A pseudospin-7/2 Bose gas with collision energies 5, 4, 0, 1: bounds for all particle numbers

N bosons share the 8 states of a pseudospin f = 7/2, such as the lowest Landau level of a sphere with 7 vortices. With n_F the number of pairs of total spin F = 1, 3, 5, 7,
H = 5 n₁ + 4 n₃ + n₇.
Bound the ground-state energy E_N for every N, and the energy per pair e = lim 2E_N/N².

Bounds are rounded outwards (lower ones down, upper ones up). Gaps and percentages come from the printed numbers.

The energy per pair is linear in the fractions x_F of pairs with each F, and any condensate bounds it from above. In one Zeeman state the x_F are squared Clebsch–Gordan coefficients, and the energies are about 1 for |7/2⟩, 0.5385 for |5/2⟩, 1.653 for |3/2⟩ and 2.088 for |1/2⟩. The lowest has x = (0, 0, 6/13, 7/13) and the energy 7/13. Among all superpositions of two Zeeman states, the following have the two lowest interior minima. The state √p |7/2⟩ + √(1 − p) |1/2⟩ has p² + (6269/3003) (1 − p)² + (5/13) p(1 − p), which is at most 0.7587 at p = 0.701. The state √p |7/2⟩ + √(1 − p) |3/2⟩ has p² + (709/429) (1 − p)² + (12/13) p(1 − p), which is 1147/1378 ≤ 0.8324 at p = 73/106. A search over all 8 amplitudes finds nothing below the best of these, so e ≤ 0.5385, with x ≈ (0, 0, 0.462, 0.538).

For k = 1, …, 7, the rank-k multipole's square, N + 2 Σ R_k(F) n_F with the 6j symbol R_k(F) = 8{7/2 7/2 F; 7/2 7/2 k}, isn't negative. So G_k = Σ R_k(F) x_F ≥ −1/(N − 1), which tends to 0. Minimizing over the x_F under such conditions bounds e from below. Start from e ≥ 0 at x₅ = 1, and each time impose the violated one that gains most.
1. G₂ = (85 x₁ + 5 x₃ − 55 x₅ + 49 x₇)/105 is −11/21 there. Imposing G₂ ≥ 0 gives e ≥ 0.5288, at x₅ = 49/104 and x₇ = 55/104. In its place, G₁ (which was −0.048) would give 0.0576 and G₃ (which was −0.013) would give 0.0576.
All 7 now hold. As Σ x_F = 1,
5 x₁ + 4 x₃ + x₇ = 55/104 + (105/104) G₂ + (95/26) x₁ + (89/26) x₃,
so for every N, (55/104) N(N − 1) − (105/104) N ≤ 2E_N ≤ (7/13) N(N − 1).

Unrounded, the best condensate has G₁ ≈ 0.40, G₂ ≈ 0.0095, G₃ ≈ 0.11, G₄ ≈ 0.24, G₅ ≈ 0.18, G₆ ≈ 0.058, G₇ ≈ 0.0076. With its energy rounded up to 0.5385, the excess of 0.0097 over 0.5288 comes from the certificate's terms (multiplier times value in the unrounded state), led by (105/104)·0.00952 for G₂ (99%). The other 1% is rounding.

Any q of the bosons have at least the q-particle ground energy, so that energy per pair also bounds e. It can be taken for the plain H, or after subtracting the best multiples of the G_k.
q | levels | e ≥, plain | e ≥, with G_k | gap | time
2 | 4 | 0.0000 | 0.5288 | 0.90% | <1 ms
3 | 10 | 0.2692 | 0.5288 | 0.90% | 30 ms
4 | 24 | 0.3589 | 0.5288 | 0.90% | 40 ms
6 | 94 | 0.4307 | 0.5288 | 0.90% | 60 ms
8 | 289 | 0.4615 | 0.5288 | 0.90% | 0.1 s
Gaps are shares of 29/18 − 0.5385, the gain over the mean pair energy. So 0.5288 ≤ e ≤ 0.5385. With the energy capped at that upper bound, the linear program proves that the optimal condensate has x₁ ≤ 0.003 and a spin per boson, √(15.75 G₁), of 2.45 to 2.51.

At finite N, the bounds on E_N are:
N | ≥ (same certificate) | ≥ (linear program at this N) | ≤ (diagonalization) | ≤ (condensate)
6 | 4.9 | 4.9 | 6.5 | 8.1
8 | 10.7 | 10.7 | 13.0 | 15.1
9 | 14.4 | 14.4 | 17.0 | 19.4
12 | 28.8 | 28.8 | 32.4 | 35.6
16 | 55.3 | 55.3 | 60.4 | 64.7